A lower bound from an effective Hamiltonian: 5 electrons in 4 orbitals of ZnNH₂ with its N–H4 bond stretched to 2.45 Å

ZnNH₂, with its N–H4 bond stretched from 1.02 to 2.45 Å. We keep 5 electrons in 4 atom-centred combinations of ROHF/def2-SVP orbitals of the doublet, and freeze the other 34. They are 1 = p(N→H4), 2 = s(H4), 3 = pz(N), 4 = s(Zn).
H = Σ h_pq E_pq + ½ Σ (pq|rs) (E_pq E_rs − δ_qr E_ps), where E_pq = a†_p↑ a_q↑ + a†_p↓ a_q↓. It is defined by these rounded integrals, in millihartree, with h_pq = h_qp and (pq|rs) = (qp|rs) = (rs|pq). Any others are small, and are set to zero.
h11 = −1972, h22 = −1220, h33 = −1909, h44 = −1072, h12 = −10, h14 = 36, h24 = 17
(11|11) = 684, (11|22) = 247, (11|33) = 584, (11|44) = 215, (22|22) = 569, (22|33) = 214, (22|44) = 129, (33|33) = 622, (33|44) = 220, (44|44) = 344
(12|12) = 7, (13|13) = 33, (14|14) = 4, (23|23) = 1, (24|24) = 2, (34|34) = 5
(11|12) = −30, (11|14) = 4, (11|24) = −7, (22|12) = −20, (22|14) = −1, (22|24) = −12, (33|12) = −23, (33|14) = 5, (33|24) = −6, (44|14) = 1, (44|24) = 3
(12|14) = −1, (12|24) = 1, (13|23) = −2, (13|34) = −1

The aim is a lower bound on the lowest doublet level of one symmetry from a small matrix. The search is for the few configurations that have to be treated exactly. The exact low levels and their states were computed first, by diagonalization. No proof relies on them, but they were used to pose the problem, and help to choose the symmetry, where to start, which bounds to try or keep and when to stop. A ket such as |uu2d⟩ is the normalized, spin-adapted configuration with those occupations n1, n2, …, where u and d are single electrons that raise and lower the running spin by ½ (Condon–Shortley phases, creators in orbital order). Numbers are shown rounded, so 0.00 need not be exactly zero, and bounds are rounded outwards. Any number whose inputs aren't all shown comes from unrounded values, and a list of the lowest or largest may stop within a tie.

Setting up
Every term of H conserves the parity of n3. E₁ ≤ E₂ ≤ … are the levels of H on the 11 doublet configurations of 5 electrons with n3 even.
Measure energies from ⟨ud2u|H|ud2u⟩ = −4868. The mean field of |ud2u⟩, F_pq = h_pq + Σ_r n_r [(pq|rr) − ½(pr|rq)], has F11 = −38.5, F22 = −137, F33 = −288.5, F44 = −124, F12 = −79 and F14 = 48, with the rest at most 6 in size.
The lowest diagonal energies:
  ⟨uu2d|H|uu2d⟩ = −2(12|12) + (14|14) + (24|24) = −2·7 + 4 + 2 = −8
  |ud2u⟩ at 0, |2u02⟩ at 183, |0u22⟩ at 205, |022u⟩ at 274, |u220⟩ at 305

Round 1
Gershgorin's theorem, with positive weights w, comes from a square (w_g c_f ± w_f c_g)² in the amplitudes of each two coupled configurations. Outside a chosen model space, it puts H above the diagonal matrix G_f = H_ff − R_f/w_f, with R_f = Σ |H_fg| w_g over the others outside. If the model space has m configurations, then by min-max level m + 1 is at least the lowest row G_f.
Take |ud2u⟩ as the model space. To reach a target t, start at w = 1 and keep raising each weight to the first whole number above R_f/(H_ff − t).
Take the target t = −70, the best for the fold below of ten that were tried, each raised by bisection as far as limited weights allow. One row falls short, needing 138/62 = 2.2 for |uu2d⟩. The weights settle at 3 for |uu2d⟩; 1 elsewhere. For example:
  |uu2d⟩: −8 − (61 to |2u20⟩ + 56 to |0u22⟩ + 21 to 3 others)/3 = −54
Let i and j run over a model space, and on the span of the other configurations let H be at least a diagonal matrix with entries b_f > e. Completing the square in their amplitudes folds them into the effective Hamiltonian M_ij = H_ij − Σ_f H_if H_fj/(b_f − e) (Löwdin's partitioning). As H − e has no more negative eigenvalues than M − e, and M falls as e rises, level k is at least the lesser of e and M's k-th eigenvalue.
Fold into |ud2u⟩, with b_f = G_f and e = −102. This e is a round value near the best one, which was found numerically. The largest terms:
  |2u20⟩: coupling −34; H_ff = 376, b_f − e = 172
  |202u⟩: coupling −119; H_ff = 471, b_f − e = 503
  |022u⟩: coupling −105; H_ff = 274, b_f − e = 285
  |0u22⟩: coupling −34; H_ff = 205, b_f − e = 40
Then:
  M11 = 0 − 105²/285 − 34²/40 − 119²/503 − … = −102.43
So E₁ ≥ −102.5.
A configuration with the coupling v to M's eigenvector costs the bound v²/(b_f − e), against a second-order estimate of v²/(H_ff − e). Moving it into the model space should save about the difference, but moving in a low configuration may instead raise every b_f.
Candidates:
  |uu2d⟩: H_ff = −8, v = 1.73, cost 0.063, estimate 0.032
  |022u⟩: H_ff = 274, v = −105, cost 38, estimate 29
  |0u22⟩: H_ff = 205, v = −34, cost 29, estimate 3.8
Moving in each one, with a new scan of the targets for each, but keeping equal weights where they do nearly as well:
  |uu2d⟩, with equal weights: E₁ ≥ −84.0
  |022u⟩, with t = 0.7 H_ff − 80: E₁ ≥ −87.1
  |0u22⟩, with t = −40: E₁ ≥ −81.9

Round 2
Take |ud2u⟩ and |0u22⟩ as the model space.
Take the target t = −40. One row falls short, needing 82/32 = 2.6 for |uu2d⟩. The weights settle at 3 for |uu2d⟩; 1 elsewhere. For example:
  |uu2d⟩: −8 − (61 to |2u20⟩ + 17 to |u220⟩ + 3.7 to 2 others)/3 = −35
Fold into |ud2u⟩ and |0u22⟩, with b_f = G_f and e = −81.9. The largest terms:
  |2u20⟩: couplings −34, 4; H_ff = 376, b_f − e = 156
  |202u⟩: couplings −119, 1; H_ff = 471, b_f − e = 484
  |uu2d⟩: couplings 1.7, −56; H_ff = −8, b_f − e = 47
  |u022⟩: couplings 0, −54; H_ff = 331, b_f − e = 348
  |022u⟩: couplings −105, 4; H_ff = 274, b_f − e = 269
Then:
  M11 = 0 − 105²/269 − 119²/484 − 34²/156 − … = −77.8
  M22 = 205 − 56²/47 − 54²/348 − 33²/189 − … = 122.5
  M12 = −33.9 + 1.7·56/47 + 105·4/269 + 34·4/156 + … = −29.0
M's lower triangle:
  |ud2u⟩: −77.8
  |0u22⟩: −29.0, 122.5
Its eigenvalues are −81.9 and 126.6. So E₁ ≥ −81.9.
The eigenvector for E₁ is (0.99, 0.14). Candidates:
  |2u20⟩: H_ff = 376, v = −33, cost 7.0, estimate 2.4
  |uu2d⟩: H_ff = −8, v = −6.2, cost 0.83, estimate 0.52
  |022u⟩: H_ff = 274, v = −103, cost 39, estimate 30
Moving in each one, with a new scan of the targets for each, but keeping equal weights where they do nearly as well:
  |2u20⟩, with equal weights: E₁ ≥ −80.5
  |uu2d⟩, with t = 150: E₁ ≥ −78.4
  |022u⟩, with t = −40: E₁ ≥ −74.5

Round 3
Take |ud2u⟩, |0u22⟩ and |022u⟩ as the model space.
Take the target t = −40. One row falls short, needing 82/32 = 2.6 for |uu2d⟩. The weights settle at 3 for |uu2d⟩; 1 elsewhere. For example:
  |uu2d⟩: −8 − (61 to |2u20⟩ + 17 to |u220⟩ + 3.7 to 2 others)/3 = −35
Fold into |ud2u⟩, |0u22⟩ and |022u⟩, with b_f = G_f and e = −74.5. The largest terms:
  |2u20⟩: couplings −34, 4, 1; H_ff = 376, b_f − e = 150
  |202u⟩: couplings −119, 1, 7; H_ff = 471, b_f − e = 483.5
  |u220⟩: couplings 8.5, 0, 44; H_ff = 305, b_f − e = 215
  |uu2d⟩: couplings 1.7, −56, 0; H_ff = −8, b_f − e = 39
  |u022⟩: couplings 0, −54, −1; H_ff = 331, b_f − e = 341
Then:
  M11 = 0 − 119²/483.5 − 34²/150 − 8.5²/215 − … = −37.3
  M22 = 205 − 56²/39 − 54²/341 − 33²/182 − … = 109.3
  M33 = 274 − 44²/215 − 33²/350.5 − 7²/483.5 − … = 261.8
  M12 = −33.9 + 1.7·56/39 + 34·4/150 + 119/483.5 + … = −30.2
  M23 = 4 − 54/341 − 4/150 − 7/483.5 + … = 3.8
M's lower triangle:
  |ud2u⟩: −37.3
  |0u22⟩: −30.2, 109.3
  |022u⟩: −104.7, 3.8, 261.8
Its eigenvalues are −74.5, 112.6 and 295.7. So E₁ ≥ −74.5.

A trial state for E₁
Let ψ be the normalized lowest state in a trial space of selected configurations, with the mean μ (an upper bound), the residual r = (H − μ)ψ and the variance σ² = |r|². Select |ud2u⟩, |0u22⟩ and |022u⟩. Then μ = −39.3 and σ² = 13700. Here ψ = 0.94|ud2u⟩ + 0.31|022u⟩ + 0.13|0u22⟩.
The largest |r| are 110 on |202u⟩, 31 on |2u20⟩ and 22 on |u220⟩. Add all above 100, which takes the trial space from three to four configurations. Then μ = −62.06 and σ² = 1930.

Result
So E₁ lies in [−74.5, −62], a window of 12.5. Diagonalization gives E₁ = −69.84 and E₂ = −28 (computed).

A second case: 5 electrons in 4 orbitals of ZnNH₂ with its N–H4 bond stretched to 1.70 Å

ZnNH₂, with its N–H4 bond stretched from 1.02 to 1.70 Å. We keep 5 electrons in 4 localized ROHF/def2-SVP orbitals of the doublet, and freeze the other 34. Filled in the mean field: 1 = σ(N–H4), 2 = p(N). Half filled: 3 = s(Zn). Empty: 4 = σ*(N–H4).
Now H has these integrals:
h11 = −1901, h22 = −1996, h33 = −1071, h44 = −1697, h13 = −22, h14 = −341, h34 = 28
(11|11) = 488, (11|22) = 417, (11|33) = 182, (11|44) = 508, (22|22) = 610, (22|33) = 215, (22|44) = 460, (33|33) = 338, (33|44) = 184, (44|44) = 566
(12|12) = 19, (13|13) = 7, (14|14) = 173, (23|23) = 4, (24|24) = 20, (34|34) = 8
(11|13) = 25, (11|14) = 18, (11|34) = −25, (22|13) = 7, (22|14) = 156, (22|34) = 2, (33|13) = −18, (33|14) = 27, (33|34) = 17, (44|13) = 28, (44|14) = 31, (44|34) = −25
(12|23) = −2, (12|24) = 18, (13|14) = −15, (13|34) = −4, (14|34) = 20, (23|24) = −1

The aim is a lower bound on the lowest doublet level of one symmetry from a small matrix. The search is for the few configurations that have to be treated exactly. Again the exact levels and states were used to pose the problem, and help to choose the symmetry, where to start, which bounds to try or keep and when to stop.

Setting up
Every term of H conserves the parity of n2. E₁ ≤ E₂ ≤ … are the levels of H on the 11 doublet configurations of 5 electrons with n2 even.
Measure energies from ⟨22u0|H|22u0⟩ = 2h11 + 2h22 + h33 + (11|11) + (22|22) + 4(11|22) + 2(11|33) + 2(22|33) − 2(12|12) − (13|13) − (23|23) = −2·1901 − 2·1996 − 1071 + 488 + 610 + 4·417 + 2·182 + 2·215 − 2·19 − 7 − 4 = −5354. The mean field of |22u0⟩ has F11 = −419.5, F22 = −358, F33 = −119, F44 = 226 and F13 = 10, with the rest at most 6.5 in size.
The lowest diagonal energies:
  |22u0⟩ at 0
  ⟨u2du|H|u2du⟩ = F44 − F11 − (11|44) + 1.5(13|13) + ½(14|14) = 226 + 419.5 − 508 + 1.5·7 + ½·173 = 234.5 (σ → σ*)
  ⟨u220|H|u220⟩ = F33 − F11 + ½(33|33) − (11|33) + ½(13|13) = −119 + 419.5 + ½·338 − 182 + ½·7 = 291 (σ → s(Zn))
  ⟨220u|H|220u⟩ = F44 − F33 + ½(33|33) − (33|44) + ½(34|34) = 226 + 119 + ½·338 − 184 + ½·8 = 334 (s(Zn) → σ*)
  |u2ud⟩ at 401.5

Round 1
Take |22u0⟩ as the model space. Equal weights give:
  |u2du⟩: 234.5 − (143 to |u2ud⟩ + 52 to |220u⟩ + 39 to |u220⟩ + 52.3 to 6 others) = −52
  |u220⟩: 291 − (39 to |u2du⟩ + 31 to |u2ud⟩ + 20 to |u022⟩ + 61 to 5 others) = 140
  |u2ud⟩: 401.5 − (143 to |u2du⟩ + 30.6 to |u220⟩ + 24.5 to |220u⟩ + 68.6 to 5 others) = 135
The other seven rows are at least 163. So E₂ ≥ −52. Ten targets for unequal weights were also tried in the fold below, but gain little or nothing.
Fold into |22u0⟩, with b_f = G_f and e = −56. This e is a round value near the best one, which was found numerically. The largest terms:
  |20u2⟩: coupling 20; H_ff = 544, b_f − e = 507
  |u2du⟩: coupling −4.2; H_ff = 234.5, b_f − e = 4.1
  |u202⟩: coupling −20; H_ff = 701, b_f − e = 682
  |02u2⟩: coupling 173; H_ff = 659, b_f − e = 581
Then:
  M11 = 0 − 173²/581 − 4.2²/4.1 − 20²/507 − … = −57.83
So E₁ ≥ −57.9.
Candidates:
  |u2ud⟩: H_ff = 401.5, v = 2.4, cost 0.031, estimate 0.013
  |u2du⟩: H_ff = 234.5, v = −4.24, cost 4.4, estimate 0.062
  |02u2⟩: H_ff = 659, v = 173, cost 52, estimate 42
Moving in each one, with a new scan of the targets for each, but keeping equal weights where they do nearly as well:
  |u2ud⟩, with equal weights: E₁ ≥ −52.53
  |u2du⟩, with equal weights: E₁ ≥ −53.22
  |02u2⟩, with t = 80: E₁ ≥ −45.73

Round 2
Take |22u0⟩ and |02u2⟩ as the model space.
Take the target t = 80. One row falls short, needing 281/154.5 = 1.8 for |u2du⟩. The weights settle at 3 for |u2du⟩; 2 for |u220⟩ and |u2ud⟩; 1 elsewhere. For example:
  |u2du⟩: 234.5 − (143·2 to |u2ud⟩ + 39·2 to |u220⟩ + 100 to 6 others)/3 = 80
Fold into |22u0⟩ and |02u2⟩, with b_f = G_f and e = −45.73. The largest terms:
  |20u2⟩: couplings 20, 19; H_ff = 544, b_f − e = 468
  |u220⟩: couplings −1, −20; H_ff = 291, b_f − e = 217
  |u2ud⟩: couplings 2.4, −18; H_ff = 401.5, b_f − e = 165
  |u202⟩: couplings −20, 30; H_ff = 701, b_f − e = 646
  |022u⟩: couplings 15, −25; H_ff = 583, b_f − e = 484
Then:
  M11 = 0 − 20²/468 − 20²/646 − 15²/484 − … = −2.15
  M22 = 659 − 18²/165 − 20²/217 − 15²/152 − … = 649.97
  M12 = 173 + 20·30/646 − 20·19/468 + 15·25/484 + … = 174.10
M's lower triangle:
  |22u0⟩: −2.15
  |02u2⟩: 174.10, 649.97
Its eigenvalues are −45.72 and 693.54. So E₁ ≥ −45.73.
The eigenvector for E₁ is (0.97, −0.24). Candidates:
  |u2ud⟩: H_ff = 401.5, v = 6.8, cost 0.28, estimate 0.10
  |u2du⟩: H_ff = 234.5, v = −2.9, cost 0.067, estimate 0.030
  |022u⟩: H_ff = 583, v = 20.62, cost 0.88, estimate 0.68
Moving in each one, with a new scan of the targets for each, but keeping equal weights where they do nearly as well:
  |u2ud⟩, with equal weights: E₁ ≥ −45.24
  |u2du⟩, with equal weights: E₁ ≥ −45.19
  |022u⟩, with t = 80: E₁ ≥ −45.43

Round 3
Take |22u0⟩, |02u2⟩ and |u2du⟩ as the model space. Equal weights give:
  |u220⟩: 291 − (31 to |u2ud⟩ + 20 to |u022⟩ + 18 to |202u⟩ + 23 to 3 others) = 199
  |220u⟩: 334 − (24 to |u2ud⟩ + 7 to |022u⟩ + 4 to |202u⟩ + 7 to 3 others) = 292
  |202u⟩: 456 − (234 to |u022⟩ + 19 to |022u⟩ + 18 to |u220⟩ + 19 to 2 others) = 166
The other five rows are at least 296. So E₄ ≥ 166.
Fold into |22u0⟩, |02u2⟩ and |u2du⟩, with b_f = G_f and e = −45.19. The largest terms:
  |220u⟩: couplings −2, 15, 52; H_ff = 334, b_f − e = 337
  |20u2⟩: couplings 20, 19, 13; H_ff = 544, b_f − e = 528
  |u220⟩: couplings −1, −20, −39; H_ff = 291, b_f − e = 245
  |u2ud⟩: couplings 2.4, −18, 143; H_ff = 401.5, b_f − e = 341
  |u202⟩: couplings −20, 30, 23; H_ff = 701, b_f − e = 724
Then:
  M11 = 0 − 20²/528 − 20²/724 − 15²/545 − … = −1.76
  M22 = 659 − 20²/245 − 30²/724 − 25²/545 − … = 652.62
  M33 = 234.50 − 143²/341 − 52²/337 − 39²/245 − … = 159.18
  M12 = 173 + 20·30/724 − 20·19/528 + 15·25/545 + … = 173.94
  M13 = −4.24 − 2.4·143/341 + 20·23/724 − 20·13/528 + … = −4.75
M's lower triangle:
  |22u0⟩: −1.76
  |02u2⟩: 173.94, 652.62
  |u2du⟩: −4.75, −4.55, 159.183
Its eigenvalues are −45.18, 159.19 and 696.04. So E₁ ≥ −45.19.

A trial state for E₁
Select |22u0⟩, |02u2⟩ and |u2du⟩. Then μ = −42.69 and σ² = 1440. Here ψ = 0.97|22u0⟩ − 0.24|02u2⟩ + 0.01|u2du⟩.
The largest |r| are 26 on |u202⟩, 20 on |022u⟩ and 15 on |20u2⟩. Add all above 10, which takes the trial space from three to six configurations. Then μ = −44.68 and σ² = 83.9.

Result
So E₁ lies in [−45.19, −44.6], a window of 0.59. Diagonalization gives E₁ = −44.878 and E₂ = 120 (computed).